Branching on symmetry in a 2-RDM bound: 8 electrons in 6 orbitals of the molecule S=C1CO1

The molecule C₂H₂OS (SMILES S=C1CO1, with its heavy atoms numbered from the left). Bond lengths in Å: S–C2 1.59; C3–O 1.45. We keep 8 electrons in 6 localized RHF/6-31G* orbitals, and freeze the other 30. Filled in the mean field: 1 = sp(O), 2 = σ(C3–O), 3 = p(O), 4 = π(S–C2). Empty: 5 = π*(S–C2), 6 = σ*(C3–O).

H = Σ h_pq E_pq + ½ Σ (pq|rs)(E_pq E_rs − δ_qr E_ps), where E_pq = a_p†a_q + b_p†b_q, and a and b annihilate up and down electrons. Our bounds are for this finite model, defined by these rounded integrals, with h_pq = h_qp, (pq|rs) = (qp|rs) = (rs|pq) and all others zero. Repulsion integrals under 3 were replaced by their mean field. All energies are in millihartree.
h11 = −4641, h22 = −4307, h33 = −4212, h44 = −2183, h55 = −2472, h66 = −3060, h12 = −235, h16 = 35, h26 = 710, h34 = −76, h35 = −465, h45 = 400
(11|11) = 886, (11|22) = 600, (11|33) = 683, (11|44) = 210, (11|55) = 319, (11|66) = 498, (22|22) = 733, (22|33) = 601, (22|44) = 223, (22|55) = 332, (22|66) = 630, (33|33) = 706, (33|44) = 241, (33|55) = 364, (33|66) = 505, (44|44) = 419, (44|55) = 386, (44|66) = 217, (55|55) = 473, (55|66) = 314, (66|66) = 633
(12|12) = 55, (13|13) = 95, (15|15) = 15, (16|16) = 42, (23|23) = 36, (25|25) = 5, (26|26) = 165, (34|34) = 8, (35|35) = 58, (36|36) = 19, (45|45) = 101, (56|56) = 3
(11|12) = 11, (11|16) = 30, (11|26) = −184, (11|34) = −7, (11|35) = 137, (11|45) = −64, (22|12) = 52, (22|16) = −46, (22|26) = −88, (22|34) = 4, (22|35) = 92, (22|45) = −72, (33|12) = 20, (33|16) = −3, (33|26) = −150, (33|34) = 3, (33|35) = 117, (33|45) = −79, (44|12) = −7, (44|26) = −7, (44|35) = −43, (44|45) = 16, (55|12) = −4, (55|26) = −25, (55|34) = 23, (55|35) = −36, (55|45) = −78, (66|12) = 22, (66|16) = −42, (66|26) = 4, (66|34) = 8, (66|35) = 64, (66|45) = −68
(12|16) = −41, (12|26) = −20, (12|34) = −3, (12|35) = 12, (13|14) = −7, (13|15) = 36, (13|23) = 24, (13|25) = 10, (13|36) = −15, (13|56) = −5, (14|15) = −3, (15|23) = 10, (15|25) = 4, (15|36) = −6, (16|26) = −11, (23|25) = 12, (23|36) = −21, (23|56) = −7, (25|36) = −7, (26|34) = 7, (26|35) = −49, (26|45) = 4, (34|35) = −11, (34|45) = −24, (35|45) = 6, (36|56) = 6

We want a narrow window on the energy E of the lowest singlet. Does symmetry help more than further positivity conditions? The variational 2-RDM (two-electron reduced density matrix) lower bound, or bootstrap, is a semidefinite program. Its unknowns are the one- and two-body moments (expectation values), and it minimizes ⟨H⟩ under conditions that the true state meets. The moments that it finds, the minimizer, need not be those of any state. They can be taken real, and averaged over spin rotations and the changes of orbitals' signs that leave H unchanged. We start with the sum rules ⟨N⟩ = 8, ⟨E_pq N⟩ = 8⟨E_pq⟩ and ⟨S²⟩ = 0, and with ⟨O†O⟩ ≥ 0 for every O that removes two electrons (the P condition), adds two (Q) or moves one (G). Our plan from the start is to branch on a symmetry. In the first step we compare that with some cheap conditions, and then we set a target for the gap. At each later step we try further conditions, going on to larger ones, up to a limit, if none gains much. We shortlist them by their results, and from that list keep the cheapest that meets the target, or else the cheapest that gains at least nine tenths as much as the best.

For orbital 1, say, α1 = a1†a1, β1 = b1†b1, α1′ = 1 − α1, n1 = E11, m1 = 2 − n1, S1 is its spin, and z1 and s1 project on zero and single occupation. A configuration lists the number of electrons in each orbital. The upper bound comes from a trial state, here the lowest singlet eigenvector, at −18138.751. Its main configurations, with their weights rounded down, are 222200 96.0%, 222020 2.0%, 202202 0.96%, 211211 0.32%, 222110 0.18%, 220220 0.16%. Numbers are computed in floating point unless they are called proved. Proved bounds are rounded outwards. Unproved energies and gains can be off by 1 in their last digit, as we round them so that they add up. Working uses the printed numbers, an expectation value given without working uses the unrounded moments, and a 0 may be a small number rounded.

Step 1. P, Q and G give −18139.554, which leaves a gap of 0.803. We show a few of the moments, rounded, in units of 10⁻⁴. We mostly pick ones that differ a lot from the trial state's, or that a test below depends on.
moment | meaning | trial state | minimizer
m2m4 | holes in σ(C3–O) times holes in π(S–C2) | 13 | 87
m3n5 | holes in p(O) times electrons in π*(S–C2) | 108 | 136
m4n5 | holes in π(S–C2) times electrons in π*(S–C2) | 870 | 888
m4n6 | holes in π(S–C2) times electrons in σ*(C3–O) | 13 | 112
n5n6 | electrons in π*(S–C2) times electrons in σ*(C3–O) | 51 | 163
E53² | a pair from p(O) to π*(S–C2) | −811 | −914
E62² | a pair from σ(C3–O) to σ*(C3–O) | −1973 | −2003
Against the trial state, the minimizer changes the terms of H that move no electrons by +1.37. Among the others, it saves most on moving a pair from p(O) to π*(S–C2) (−0.60), then a pair from σ(C3–O) to σ*(C3–O) (−0.49), then two electrons from σ(C3–O) and p(O) to π*(S–C2) and σ*(C3–O) (−0.36).
With K = n5 + n6 electrons excited, ⟨K(K − 1)⟩/⟨K⟩ would be 1 for double excitations alone. It is 1.01 in the trial state and 1.28 in the minimizer, whose excitations come in larger bunches.

To find the numbered tests, we scan thousands of simple inequalities at the minimizer, and pick a few that it breaks, favouring short ones with a large estimated gain. For contrast, we sometimes add one that it meets.

(1) X = α5 + β5 − β3′ − α4′ takes integer values, so X(X − 1) ≥ 0.
⟨½X(X − 1)⟩ = ⟨β3′ + α4′ + β3′α4′ − β3′α5 − β3′β5 − α4′α5 − α4′β5 + α5β5⟩ = 43 + 227 + 5 − 26 − 43 − 227 − 217 + 234 = −4, which is impossible. The trial state gives 1.5.

Erdahl's T1 condition is ⟨O†O + OO†⟩ ≥ 0 for any sum O of products of three annihilators. The three-body terms cancel. T2 is like T1, but for products of a creator followed by two annihilators. T2′ extends T2 by letting each of its two squares add its own single annihilators, on any of the same orbitals, to O. Braces limit O to some orbitals. Three sets in braces give the orbitals for each of O's three factors.
A condition's cost is its number of Lagrange multipliers: one for an equation or inequality, and r(r + 1)/2 for each spin block with r rows, which makes 2034 for P, Q and G. Its least eigenvalue is that of its matrix at the current minimizer, in the moments' units, with a row for each distinct product of operators. Its gain is the rise in the bound when we add it and solve again.
To search for good orbitals for a type of condition, we estimate the gains of many choices, solve with up to three of the most promising, and list the best. Other candidates may just take the orbitals of a numbered test. In all we solve with 10 conditions, and list 5.
condition | cost | least eigenvalue | gain
T2′ on {3}†{3}{5} | 22 | −1.0 | 0.009
T2 on {2}†{3,5}{4,5} | 34 | −4.7 | 0.010
T1 on {3,4,5} | 37 | −7.7 | 0.200
(1) for every choice of orbitals | 60 | – | 0.095
T2′ on {3,5} | 81 | −1.1 | 0.009

Now consider symmetry. Every term of H changes the number of electrons in {1,2,6} by an even amount, so an eigenstate can be taken to have a definite parity there, which is that of the number of singly occupied orbitals.
{1,2,6} is even in the trial state, which requires four inequalities. The minimizer does worst on s1 + s2 − s6 ≥ 0, with ⟨s1 + s2 − s6⟩ = 7 + 43 − 45 = 5, which passes this test.

We can ask that a few orbitals have a positive reduced density matrix, with only the electron numbers and spins that the other orbitals can complete. Its higher moments are new unknowns, shared with any other condition on those orbitals.
We can add the density matrix of such a set with both parities, or branch: solve once with only its even states and once with only its odd ones, and take the lower of the two bounds.
orbitals | both parities | even | odd | gain
{1,2,6} | −18139.535 | −18139.411 | −17668.598 | 0.143
As planned, we branch on {1,2,6}, which gains less than the best of the conditions above, even though we put a low cap on their cost. The density matrix with both parities already gives 0.019 of that gain. Adding all of T1 instead would gain 0.333 at a cost of 2695. The odd branch is already above the trial state, so only the even one needs more work, and its gap is 0.660. We set a target of 0.07. From now on, a density matrix keeps only the states that can occur in that branch.

Step 2.
moment | meaning | trial state | minimizer
z3 | p(O) empty | 19 | 26
m4n6 | holes in π(S–C2) times electrons in σ*(C3–O) | 13 | 88
n5n6 | electrons in π*(S–C2) times electrons in σ*(C3–O) | 51 | 139
S3·S6 | spin correlation of p(O) and σ*(C3–O) | 4 | 7
E53² | a pair from p(O) to π*(S–C2) | −811 | −899
⟨K(K − 1)⟩/⟨K⟩ is 1.23, against 1.01 in the trial state.

The negative eigenvalues of the whole T1 matrix, over spin orbitals, add up to −61 in those units, with most weight on products of the orbitals 355 (21%), 455 (17%), 366 (11%) and 266 (9%). Those of T2 add up to −675, led by 4†35 (5%), 3†36 (4%), 3†23 (4%) and 2†36 (4%).

(2) W = 5 S3·S5 − 3 S3·S6 vanishes unless p(O) has an unpaired electron. If only orbital 5 has one too, W ≥ −15/4, and if only 6 has, W ≥ −¾. If both have, W is ½ in the quartet and −4 or 3 in the doublets. So W ≥ −4 s3.
⟨4 s3 + 5 S3·S5 − 3 S3·S6⟩ = 4(30) + 5(−26) − 3(7) = −31, which is impossible. The trial state gives 4.9.

(3) The spin of π*(S–C2) can couple to p(O) only while that holds one electron, and S3·S5 is −¾ in a singlet and ¼ in a triplet. So S3·S5 ≥ −¾ s3.
⟨¾ s3 + S3·S5⟩ = ¾(30) + (−26) = −3.5, which is impossible. The trial state gives 1.5. Mixing in 3.5/5 ≈ 70% of the trial state would repair it, so alone it can close at most that much of the gap.

Doublet or quartet limits O to that spin. A density matrix has a row for each allowed state. Higher moments are chosen to make the least eigenvalue as large as possible, even where kept conditions share them.
We solve with 14 conditions, and list 7.
condition | cost | least eigenvalue | gain
(3) alone | 1 | – | 0.060
(2) alone | 1 | – | 0.125
(3) for every choice of orbitals | 30 | – | 0.060
T1 on {3,4,5} | 37 | −4.8 | 0.103
quartet T2 on {3,5}†{2,5,6}{3,5,6} | 78 | −4.3 | 0.168
doublet T2 on {3,5}†{3}{1,2,6} | 78 | −6.3 | 0.095
density matrix of {3,5,6} | 80 | −0.69 | 0.202
We keep the density matrix of {3,5,6}, and the gap falls to 0.458.

Step 3.
moment | meaning | trial state | minimizer
z3 | p(O) empty | 19 | 22
m2m4 | holes in σ(C3–O) times holes in π(S–C2) | 13 | 147
m2n5 | holes in σ(C3–O) times electrons in π*(S–C2) | 49 | 186
m4n6 | holes in π(S–C2) times electrons in σ*(C3–O) | 13 | 158
E62² | a pair from σ(C3–O) to σ*(C3–O) | −1973 | −2007
⟨K(K − 1)⟩/⟨K⟩ is 1.39, against 1.01 in the trial state.

The negative eigenvalues of T2 add up to −697, led by 4†45 (5%), 6†26 (5%), 5†45 (4%) and 5†56 (4%).

(4) This tests the amplitude for moving two electrons from σ(C3–O) and π*(S–C2) to p(O) and σ*(C3–O) with the T2 operators u = b3†a3a6 and v = b3†a2a5, writing (u,v) for ⟨u†v + vu†⟩.
(u,u) = ⟨α3β3′α6 + α3′β3α6′⟩ = ⟨α3′ − α3′β3′ − α3′α6 + β3′α6⟩ = 40 − 22 − 11 + 13 = 20
(v,v) = ⟨α2β3′α5 + α2′β3α5′⟩ = ⟨α2′ − α2′β3′ − α2′α5 + β3′α5⟩ = 123 − 11 − 45 + 21 = 88
(u,v) = ⟨a3†a6†a5a2⟩ = 46
For O = 2u − v, (O,O) = 4(20) + 88 − 4(46) = −16, which is impossible. The trial state gives 20.9. So alone it can close at most 16/36.9 ≈ 43% of the gap.

We solve with 9 conditions, and list 6.
condition | cost | least eigenvalue | gain
(4) alone | 1 | – | 0.031
density matrix of {1,3} | 15 | 0.05 | 0.000
quartet T2 on {3}†{2,5,6}{3,5,6} | 21 | −4.0 | 0.059
T2 on {3}†{2,3}{5,6} | 46 | −3.2 | 0.033
quartet T2 on {3,5}†{2,5,6}{3,5,6} | 78 | −5.8 | 0.109
T2 on {3}†{3,5}{1,2,6} | 99 | −4.1 | 0.076
We keep quartet T2 on {3,5}†{2,5,6}{3,5,6}, and the gap falls to 0.349.

Step 4. The unit is now 10⁻⁵.
moment | meaning | trial state | minimizer
z3 | p(O) empty | 191 | 202
m4n6 | holes in π(S–C2) times electrons in σ*(C3–O) | 134 | 320
n5n6 | electrons in π*(S–C2) times electrons in σ*(C3–O) | 506 | 763
S3·S4 | spin correlation of p(O) and π(S–C2) | −1 | −20
E62E53 | electrons from σ(C3–O) to σ*(C3–O) and from p(O) to π*(S–C2) | 10949 | 11319
Against the trial state, the minimizer changes the terms of H that move no electrons by +0.72. Among the others, it saves most on moving two electrons from σ(C3–O) and p(O) to π*(S–C2) and σ*(C3–O) (−0.32), then a pair from σ(C3–O) to σ*(C3–O) (−0.26), then two electrons from sp(O) and p(O) to π*(S–C2) and σ*(C3–O) (−0.12).

The negative eigenvalues of T1 add up to −481, led by 455 (19%), 355 (15%), 266 (14%) and 366 (10%). Those of T2 add up to −4182, led by 5†26 (5%), 6†45 (4%), 5†56 (4%) and 4†46 (4%).

(5) This tests the spins and occupations of p(O), π(S–C2) and π*(S–C2) with the T2 operators u = b3†a3a5, v = b4†a4a5 and w = b2†a2a5.
(u,u) = ⟨α3β3′α5 + α3′β3α5′⟩ = ⟨α3′ − α3′β3′ − α3′α5 + β3′α5⟩ = 391 − 202 − 375 + 196 = 10
(v,v) = ⟨α4β4′α5 + α4′β4α5′⟩ = ⟨α4′ − α4′β4′ − α4′α5 + β4′α5⟩ = 2237 − 2130 − 2237 + 2135 = 5
(w,w) = ⟨α2β2′α5 + α2′β2α5′⟩ = ⟨α2′ − α2′β2′ − α2′α5 + β2′α5⟩ = 1225 − 1016 − 143 + 177 = 243
(u,v) = ⟨−a3†b4†b3a4⟩ = −13
(u,w) = ⟨−a2†b3†b2a3⟩ = −31
(v,w) = ⟨−a2†b4†b2a4⟩ = −5
For O = 7u + 7v + w, (O,O) = 49(10) + 49(5) + 243 + 98(−13) + 14(−31) + 14(−5) = −800, which is impossible. The trial state gives 172. So alone it can close at most 800/972 ≈ 82% of the gap.

(6) Let T = S3 + S4 + S5, the spin of p(O), π(S–C2) and π*(S–C2), and X = s5 − s3 − s4. If just 5 is singly occupied, X = 1 and a spin is left over, so T² ≥ ¾. Otherwise X ≤ 0. So T² ≥ ¾X.
⟨T² − ¾X⟩ = ⟨(3/2) s3 + (3/2) s4 + 2 S3·S4 + 2 S3·S5 + 2 S4·S5⟩ = (3/2)(379) + (3/2)(214) + 2(−20) + 2(−268) + 2(−154) = 5.5, so it holds. The trial state gives 30.

We solve with 28 conditions, and list 12. From a long list like this one we also drop some at random, but never the best of all.
condition | cost | least eigenvalue | gain
(5) alone | 1 | – | 0.024
(5) with any coefficients | 6 | −8.2 | 0.027
quartet T2 on {3,4}†{3,5}{4,5} | 21 | −14 | 0.039
density matrix of {3,4,5} | 49 | −10 | 0.067
doublet T2 on {3,4,5}†{4}{2,6} | 78 | −17 | 0.001
T2′ on {1,2} | 81 | 2.6 | 0.000
T2 on {3}†{3,5}{1,2,6} | 99 | −9.9 | 0.009
doublet T2 on {4}†{2,3,6}{4,5,6} | 153 | −13 | 0.003
density matrices of {1,2,4}, {1,2,5} and {3,4,5} | 209 | −10 | 0.100
T1 on {2,3,4,5} | 220 | −27 | 0.025
quartet T2 on {3,4,5}†{2,4,5,6}{3,4,5,6} | 465 | −26 | 0.075
T2 on {3,4,5,6}†{4}{1,2,3,5} | 664 | −21 | 0.074
The last addition has cut the gain of T2 on {3}†{3,5}{1,2,6} from 0.076 to 0.009. We keep the density matrices of {1,2,4}, {1,2,5} and {3,4,5}, and the gap falls to 0.249.

Step 5.
moment | meaning | trial state | minimizer
n6 | electrons in σ*(C3–O) | 2579 | 2626
z2 | σ(C3–O) empty | 997 | 1013
m3n6 | holes in p(O) times electrons in σ*(C3–O) | 418 | 464
S2·S6 | spin correlation of σ(C3–O) and σ*(C3–O) | −262 | −267
E62E53 | electrons from σ(C3–O) to σ*(C3–O) and from p(O) to π*(S–C2) | 10949 | 11248

The negative eigenvalues of T1 add up to −227, led by 455 (19%), 355 (18%), 356 (10%) and 266 (10%). Those of T2 add up to −2466, led by 5†26 (8%), 2†36 (5%), 2†35 (4%) and 6†26 (4%).

(7) This tests the amplitude for moving an electron from sp(O) to σ(C3–O) with the T2 operators u = b2†a2a6, v = b2†a1a6 and w = b3†a3a6.
(u,u) = ⟨α2β2′α6 + α2′β2α6′⟩ = ⟨α2′ − α2′β2′ − α2′α6 + β2′α6⟩ = 1224 − 1013 − 1223 + 1045 = 33
(v,v) = ⟨α1β2′α6 + α1′β2α6′⟩ = ⟨α1′ − α1′β2′ − α1′α6 + β2′α6⟩ = 78 − 30 − 75 + 1045 = 1018
(w,w) = ⟨α3β3′α6 + α3′β3α6′⟩ = ⟨α3′ − α3′β3′ − α3′α6 + β3′α6⟩ = 385 − 197 − 101 + 131 = 218
(u,v) = ⟨−a2†a1 + a2†a1β2′ + a2†a1α6⟩ = −234 + 172 + 236 = 174
(u,w) = ⟨−a2†b3†b2a3⟩ = −38
(v,w) = ⟨−a3†b2†b3a1⟩ = −13
For O = 6u − v + w, (O,O) = 36(33) + 1018 + 218 − 12(174) + 12(−38) − 2(−13) = −94, which is impossible. The trial state gives 21.2. So alone it can close at most 94/115.2 ≈ 82% of the gap.

We solve with 25 conditions, and list 12.
condition | cost | least eigenvalue | gain
(7) alone | 1 | – | 0.008
T1 on {1,2,3} | 37 | 98332 | 0.000
T2 on {2,3}†{6}{1,2,3} | 99 | −4.4 | 0.008
quartet T2 on {3,4}†{2,6}{3,4,5,6} | 105 | −17 | 0.005
density matrix of {1,2,3,6} | 159 | −1.4 | 0.058
T1 on {1,5}{5,6}{2,4,5} | 199 | −1.4 | 0.000
quartet T2 on {3,4,5}†{2,4,5,6}{3,4,5,6} | 465 | −26 | 0.024
T1 on {1,2,3,5,6} | 875 | −6.8 | 0.003
T2′ on {3,5}†{1,2,6}{3,4,5} | 1347 | −15 | 0.048
doublet T2 on {3,4,5}†{1,2,6}{3,4,5} | 1485 | −29 | 0.051
all of T1 | 2695 | −30 | 0.015
quartet T2 on {2,3,4,5,6}†{1,3,4,5,6}{2,3,4,5,6} | 2850 | −56 | 0.085
We keep quartet T2 on {2,3,4,5,6}†{1,3,4,5,6}{2,3,4,5,6}, and the gap falls to 0.164.

Step 6.
moment | meaning | trial state | minimizer
m2m4 | holes in σ(C3–O) times holes in π(S–C2) | 126 | 59
m2n5 | holes in σ(C3–O) times electrons in π*(S–C2) | 487 | 434
m4n6 | holes in π(S–C2) times electrons in σ*(C3–O) | 134 | 70
E62² | a pair from σ(C3–O) to σ*(C3–O) | −19733 | −19857
E62E53 | electrons from σ(C3–O) to σ*(C3–O) and from p(O) to π*(S–C2) | 10949 | 11218

The negative eigenvalues of T1 add up to −30, led by 355 (24%), 256 (19%), 266 (15%) and 366 (12%). Those of T2 add up to −311, led by 6†26 (7%), 2†26 (6%), 3†45 (5%) and 2†36 (5%).

We solve with 8 conditions, and list 6.
condition | cost | least eigenvalue | gain
density matrices of {1,2,3,6} and {2,4,5,6} | 523 | −0.48 | 0.023
doublet T2 on {1,2,4,6}†{3,5}{1,2,6} | 1176 | −0.71 | 0.000
all of T1 | 2695 | −8.9 | 0.001
quartet T2 on {1,2,3,5,6}†{1,3,4,5,6}{2,3,4,5,6} | 2850 | −2.7 | 0.011
T2′ on {1,2,3,5,6} | 10455 | −22 | 0.047
all of T2′ | 30201 | −33 | 0.150
We keep all of T2′, and the gap falls to 0.014.

That meets the target. Without branching, the same additions and the density matrix of {1,2,6} with both parities would leave 0.015. For comparison, the even branch would leave 0.439 with all of T1 at a cost of 2695, or 0.015 with all of T2′ at a cost of 30201.

For the conditions that we kept, the Lagrange multipliers write H as a constant plus terms with nonnegative expectation values (a sum-of-squares certificate, too long to print). Rounding them and the trial state, checking in exact arithmetic and rounding the result outwards proves that the odd branch is at least −17668.599, and that −18138.765 ≤ E ≤ −18138.750.
Evaluating the certificate in the trial state shows where the remaining gap is, rounded so as to add up: 0.001 in Q and 0.013 in all of T2′. The other conditions have under 0.001 each.